Three lower bounds compared for a Hulthén potential with exponential terms

(a) A particle in three dimensions has H = −∇² + V with V = −2/(e^r − 1) − 4e^(−r) − e^(−2r) (ħ²/2m = 1). E₀ is its lowest energy. Bound E₀ by a solvable potential, by a factorization and by Temple's inequality.
(b) As in (a), with V = −2/(e^r − 1) − 10e^(−r) − e^(−2r).

Bounds are rounded outwards (lower ones down, upper ones up), and energy variances are rounded up. Gaps, percentages and ratios of misses come from the rounded numbers as printed.

(a) The ground state has no node, so work among s states. On u = rψ, with u(0) = 0, H acts as −u″ + Vu. Put z = 1 − e^(−r) ∈ (0, 1), so that z′ = 1 − z and V = −2/z − 3 + 6z − z².

The Hulthén potential V₀ = −3/z has levels eₙ = −(3 + (n + 1)²)²/(2n + 2)² while (n + 1)² < 3, and a continuum from −3. Since
  z(V − V₀ − 17/10) = 1 − 47z/10 + 6z² − z³ = (z − 1/2)²(79/40 − z) + (121/40)(z − 9/22)² ≥ 0
min–max gives E₀ ≥ −4 + 17/10 = −23/10.

For real W(r), integrating ‖u′ + Wu‖² by parts gives H = A†A + U, with A = d/dr + W and U = V + W′ − W² (it is enough to treat u that vanish near r = 0). As A†A ≥ 0, E₀ ≥ inf U, and a number lies under U if the difference can be written with no negative term. With W = a/z + b + kz, U = −(a² + a)/z² + (−2ab + a − 2)/z − 2ak − b² + k − 3 + (−2bk − k + 6)z − (k² + 1)z², and inf U is largest near a = −1.00, b = 1.63 and k = 0.744. For W = −1/z + 13/8 + 3z/4,
  W′ = 1/z² − 1/z + 3/4 − 3z/4 and W² = 1/z² − 13/(4z) + 73/64 + 39z/16 + 9z²/16
  U = 1/(4z) − 217/64 + 45z/16 − 25z²/16
  z(U + 121/64) = 1/4 − 3z/2 + 45z²/16 − 25z³/16 = (25/16)(1 − z)(z − 2/5)² ≥ 0
so E₀ ≥ −121/64 > −1.891.

Let E₁ be the bottom of the rest of the spectrum in this sector. The Hulthén potential V₀ = −5/z has levels eₙ = −(5 + (n + 1)²)²/(2n + 2)² while (n + 1)² < 5, and a continuum from −5. Since
  z(V − V₀ − 39/8) = 3 − 63z/8 + 6z² − z³ = (z − 3/4)²(45/16 − z) + (27/16)(z − 11/12)² ≥ 0
min–max gives E₁ ≥ −81/16 + 39/8 = −3/16 > −1/4. If E₁ ≥ ρ, then (H − E₀)(H − ρ) ≥ 0, so a state of mean energy η < ρ and variance σ² gives Temple's bounds η − σ²/(ρ − η) ≤ E₀ ≤ η.

For u = φ = z e^(−3r/4), (H + 97/16)u = (1/(2z) + 6z − z²)φ. Averaging over the normalized φ², ⟨zⁿ⁺¹⟩/⟨zⁿ⟩ = 2(n + 3)/(2n + 9), so ⟨1/z²⟩ = 35/8, ⟨1/z⟩ = 7/4, ⟨z⟩ = 2/3, ⟨z²⟩ = 16/33, ⟨z³⟩ = 160/429 and ⟨z⁴⟩ = 128/429. Then
  (u, (H + 97/16)u) = ⟨1/(2z) + 6z − z²⟩ = 7/8 + 4 − 16/33 = 1159/264
  ‖(H + 97/16)u‖² = ⟨1/(4z²) + 6 − z + 36z² − 12z³ + z⁴⟩ = 35/32 + 6 − 2/3 + 192/11 − 640/143 + 128/429 = 270503/13728
so η = −97/16 + 1159/264 = −883/528 and σ² = 270503/13728 − (1159/264)² < 0.432. Thus E₀ ≥ −883/528 − 0.432/(−1/4 + 883/528) > −1.977.

So −1.891 ≤ E₀ ≤ −1.672, a gap of 12% of the binding energy. Numerically (uncertified) E₀ ≈ −1.8302. On the same scale the lower bounds −2.300, −1.891 and −1.977 miss it by 26%, 3.3% and 8.0%, and the upper by 8.6%. Here the factorization comes 0.1468/0.0608 ≈ 2.4 times closer than Temple's inequality.

(b) Put z = 1 − e^(−r) ∈ (0, 1), so that z′ = 1 − z and V = −2/z − 9 + 12z − z².

The Hulthén potential V₀ = −4/z has levels eₙ = −(4 + (n + 1)²)²/(2n + 2)² while (n + 1)² < 4, and a continuum from −4. Since
  z(V − V₀ − 3/5) = 2 − 48z/5 + 12z² − z³ = (z − 2/5)²(38/5 − z) + (18/5)(z − 7/15)² ≥ 0
min–max gives E₀ ≥ −25/4 + 3/5 = −113/20.

With W = a/z + b + kz, U = −(a² + a)/z² + (−2ab + a − 2)/z − 2ak − b² + k − 9 + (−2bk − k + 12)z − (k² + 1)z², and inf U is largest near a = −1.00, b = 1.71 and k = 1.47. For W = −1/z + 7/4 + 17z/12,
  W′ = 1/z² − 1/z + 17/12 − 17z/12 and W² = 1/z² − 7/(2z) + 11/48 + 119z/24 + 289z²/144
  U = 1/(2z) − 125/16 + 45z/8 − 433z²/144
  z(U + 77/16) = 1/2 − 3z + 45z²/8 − 433z³/144 = (z − 2/5)²(4483/1440 − 433z/144) + (17/160)(z − 2/15)² ≥ 0
so E₀ ≥ −77/16 > −4.82.

The Hulthén potential V₀ = −7/z has levels eₙ = −(7 + (n + 1)²)²/(2n + 2)² while (n + 1)² < 7, and a continuum from −7. Since
  z(V − V₀ − 6) = 5 − 15z + 12z² − z³ = (z − 2/3)²(119/12 − z) + (3/4)(z − 8/9)² ≥ 0
min–max gives E₁ ≥ −121/16 + 6 = −25/16 > −5/3.

For u = φ = z e^(−r), (H + 13)u = (1/z + 12z − z²)φ. Averaging over the normalized φ², ⟨zⁿ⁺¹⟩/⟨zⁿ⟩ = (n + 3)/(n + 5), so ⟨1/z²⟩ = 6, ⟨1/z⟩ = 2, ⟨z⟩ = 3/5, ⟨z²⟩ = 2/5, ⟨z³⟩ = 2/7 and ⟨z⁴⟩ = 3/14. Then
  (u, (H + 13)u) = ⟨1/z + 12z − z²⟩ = 2 + 36/5 − 2/5 = 44/5
  ‖(H + 13)u‖² = ⟨1/z² + 24 − 2z + 144z² − 24z³ + z⁴⟩ = 6 + 24 − 6/5 + 288/5 − 48/7 + 3/14 = 5583/70
so η = −13 + 44/5 = −21/5 and σ² = 5583/70 − (44/5)² = 811/350. Thus E₀ ≥ −21/5 − (811/350)/(−5/3 + 21/5) = −2721/532 > −5.12.

So −4.82 ≤ E₀ ≤ −4.20, a gap of 13% of the binding energy. Numerically (uncertified) E₀ ≈ −4.636. On the same scale the lower bounds −5.65, −4.82 and −5.12 miss it by 22%, 4.0% and 10%, and the upper by 9.4%. Here the factorization comes 0.484/0.184 ≈ 2.6 times closer than Temple's inequality.